An angle-dependent inverse-square term in two dimensions

(a) In polar coordinates in two dimensions, let K = −∇² + r² + V(θ)/r² with V = 4 − 2 cos θ − (1/5) cos 2θ − (1/20) cos 3θ (ħ²/2m = 1). Decide whether K is bounded below, and if so enclose its lowest energy E₀.
(b) As in (a), with V = 4 − 2 cos θ − (1/5) cos 2θ − (1/10) cos 3θ.
(c) As in (a), with V = 4 − 2 cos θ − (1/5) cos 2θ − cos 3θ.

Bounds are rounded outwards (lower ones down, upper ones up). Gaps and percentages come from the rounded numbers as printed.

(a) Let Λ be the lowest level of the angular operator H = −d²/dθ² + V. The radial problem has Λ/r², so by Hardy's inequality K is bounded below if Λ > 0, and not if Λ < 0. The ground state of H has no node, so work among states even in θ. With c = cos θ ∈ [−1, 1], V = −c³/5 − 2c²/5 − 37c/20 + 21/5.

For real W(θ), integrating ‖ψ′ + Wψ‖² by parts gives H = A†A + U, with A = d/dθ + W and U = V + W′ − W². As A†A ≥ 0, Λ ≥ inf U, and a number lies under U if the difference can be written with no negative term. With W = (bc + a) sin θ, U = b²c⁴ + (2ab − 1/5)c³ + (a² − b² + 2b − 2/5)c² + (−2ab + a − 37/20)c − a² − b + 21/5, and inf U is largest near a = 1.18 and b = −0.0995. For W = (7/6 − c/12) sin θ,
  W′ = −c²/6 + 7c/6 + 1/12 and W² = −c⁴/144 + 7c³/36 − 65c²/48 − 7c/36 + 49/36
  U = c⁴/144 − 71c³/180 + 63c²/80 − 22c/45 + 263/90
  U − 113/40 = (c − 1/2)²[(1 − c)(137/360 − c/144) + 1/192] + (1/80)(c − 1/4)² ≥ 0
so Λ ≥ 113/40 = 2.825.

Take ψ = 1 + 3c/2 + 3c²/4, so that ψ′ = (−3c/2 − 3/2) sin θ. Averaging over the normalized measure, ⟨cⁿ⁺²⟩/⟨cⁿ⟩ = (n + 1)/(n + 2) and odd moments vanish, so ⟨c²⟩ = 1/2, ⟨c⁴⟩ = 3/8 and ⟨c⁶⟩ = 5/16. Then
  norm = ⟨9c⁴/16 + 9c³/4 + 15c²/4 + 3c + 1⟩ = 27/128 + 15/8 + 1 = 395/128
  kinetic = ⟨−9c⁴/4 − 9c³/2 + 9c/2 + 9/4⟩ = −27/32 + 9/4 = 45/32
  potential = ⟨−9c⁷/80 − 27c⁶/40 − 861c⁵/320 − 39c⁴/10 + 89c³/80 + 49c²/5 + 43c/4 + 21/5⟩ = −27/128 − 117/80 + 49/10 + 21/5 = 4753/640
and Λ ≤ (45/32 + 4753/640)/(395/128) = 5653/1975 < 2.8623.

So K is bounded below. Its Friedrichs extension has E₀ = 2(1 + √Λ), which increases with Λ: E₀ ≥ 2(1 + √(113/40)) = 2 + √1130/10 > 5.3615 and E₀ ≤ 2(1 + √(5653/1975)) = 2 + 2√446587/395 < 5.3837.

So 5.3615 ≤ E₀ ≤ 5.3837, a gap of 0.41% of E₀ itself. Numerically (uncertified) E₀ ≈ 5.37995. On the same scale the lower bound misses it by 0.34%, and the upper by 0.070%.

(b) With c = cos θ ∈ [−1, 1], V = −2c³/5 − 2c²/5 − 17c/10 + 21/5.

With W = a sin θ, U = −2c³/5 + (a² − 2/5)c² + (a − 17/10)c + 21/5 − a², and inf U is largest near a = 1.12. For W = (9/8) sin θ,
  W′ = 9c/8 and W² = 81/64 − 81c²/64
  U = −2c³/5 + 277c²/320 − 23c/40 + 939/320
  U − 45/16 = −2c³/5 + 277c²/320 − 23c/40 + 39/320 = (c − 1/2)²(7/16 − 2c/5) + (9/320)(c − 2/3)² ≥ 0
so Λ ≥ 45/16 = 2.8125.

Take ψ = 1 + 3c/2 + 3c²/4, so that ψ′ = (−3c/2 − 3/2) sin θ. Averaging over the normalized measure, ⟨cⁿ⁺²⟩/⟨cⁿ⟩ = (n + 1)/(n + 2) and odd moments vanish, so ⟨c²⟩ = 1/2, ⟨c⁴⟩ = 3/8 and ⟨c⁶⟩ = 5/16. Then
  norm = ⟨9c⁴/16 + 9c³/4 + 15c²/4 + 3c + 1⟩ = 27/128 + 15/8 + 1 = 395/128
  kinetic = ⟨−9c⁴/4 − 9c³/2 + 9c/2 + 9/4⟩ = −27/32 + 9/4 = 45/32
  potential = ⟨−9c⁷/40 − 9c⁶/8 − 537c⁵/160 − 333c⁴/80 + 59c³/40 + 41c²/4 + 109c/10 + 21/5⟩ = −45/128 − 999/640 + 41/8 + 21/5 = 593/80
and Λ ≤ (45/32 + 593/80)/(395/128) = 5644/1975 < 2.8578.

So K is bounded below. Its Friedrichs extension has E₀ = 2(1 + √Λ), which increases with Λ: E₀ ≥ 2(1 + √(45/16)) = 2 + 3√5/2 > 5.3541 and E₀ ≤ 2(1 + √(5644/1975)) = 2 + 4√111469/395 < 5.3810.

So 5.3541 ≤ E₀ ≤ 5.3810, a gap of 0.50% of E₀ itself. Numerically (uncertified) E₀ ≈ 5.37635. On the same scale the lower bound misses it by 0.41%, and the upper by 0.086%.

(c) With c = cos θ ∈ [−1, 1], V = −4c³ − 2c²/5 + c + 21/5.

With W = (kc² + bc + a) sin θ, U = k²c⁶ + 2bkc⁵ + (2ak + b² − k²)c⁴ + (2ab − 2bk + 3k − 4)c³ + (a² − 2ak − b² + 2b − 2/5)c² + (−2ab + a − 2k + 1)c − a² − b + 21/5, and inf U is largest near a = 0.985, b = 0.575 and k = 0.300. For W = (c²/3 + 8c/15 + 1) sin θ,
  W′ = c³ + 16c²/15 + c/3 − 8/15 and W² = −c⁶/9 − 16c⁵/45 − 21c⁴/25 − 32c³/45 − 11c²/225 + 16c/15 + 1
  U = c⁶/9 + 16c⁵/45 + 21c⁴/25 − 103c³/45 + 161c²/225 + 4c/15 + 8/3
  U − 79/30 = (c − 9/10)²[(1369/1233)(c + 137/740)² + c²(c + 1)(c/9 + 4/9) + 107c²/548] + (13c/6000 + 301/120000) ≥ 0
so Λ ≥ 79/30 > 2.633.

Take ψ = 1 + 2c + c², so that ψ′ = (−2c − 2) sin θ. Averaging over the normalized measure, ⟨cⁿ⁺²⟩/⟨cⁿ⟩ = (n + 1)/(n + 2) and odd moments vanish, so ⟨c²⟩ = 1/2, ⟨c⁴⟩ = 3/8 and ⟨c⁶⟩ = 5/16. Then
  norm = ⟨c⁴ + 4c³ + 6c² + 4c + 1⟩ = 3/8 + 3 + 1 = 35/8
  kinetic = ⟨−4c⁴ − 8c³ + 8c + 4⟩ = −3/2 + 4 = 5/2
  potential = ⟨−4c⁷ − 82c⁶/5 − 123c⁵/5 − 51c⁴/5 + 86c³/5 + 144c²/5 + 89c/5 + 21/5⟩ = −41/8 − 153/40 + 72/5 + 21/5 = 193/20
and Λ ≤ (5/2 + 193/20)/(35/8) = 486/175 < 2.778.

So K is bounded below. Its Friedrichs extension has E₀ = 2(1 + √Λ), which increases with Λ: E₀ ≥ 2(1 + √(79/30)) = 2 + √2370/15 > 5.245 and E₀ ≤ 2(1 + √(486/175)) = 2 + 18√42/35 < 5.333.

So 5.245 ≤ E₀ ≤ 5.333, a gap of 1.7% of E₀ itself. Numerically (uncertified) E₀ ≈ 5.2784. On the same scale the lower bound misses it by 0.63%, and the upper by 1.0%.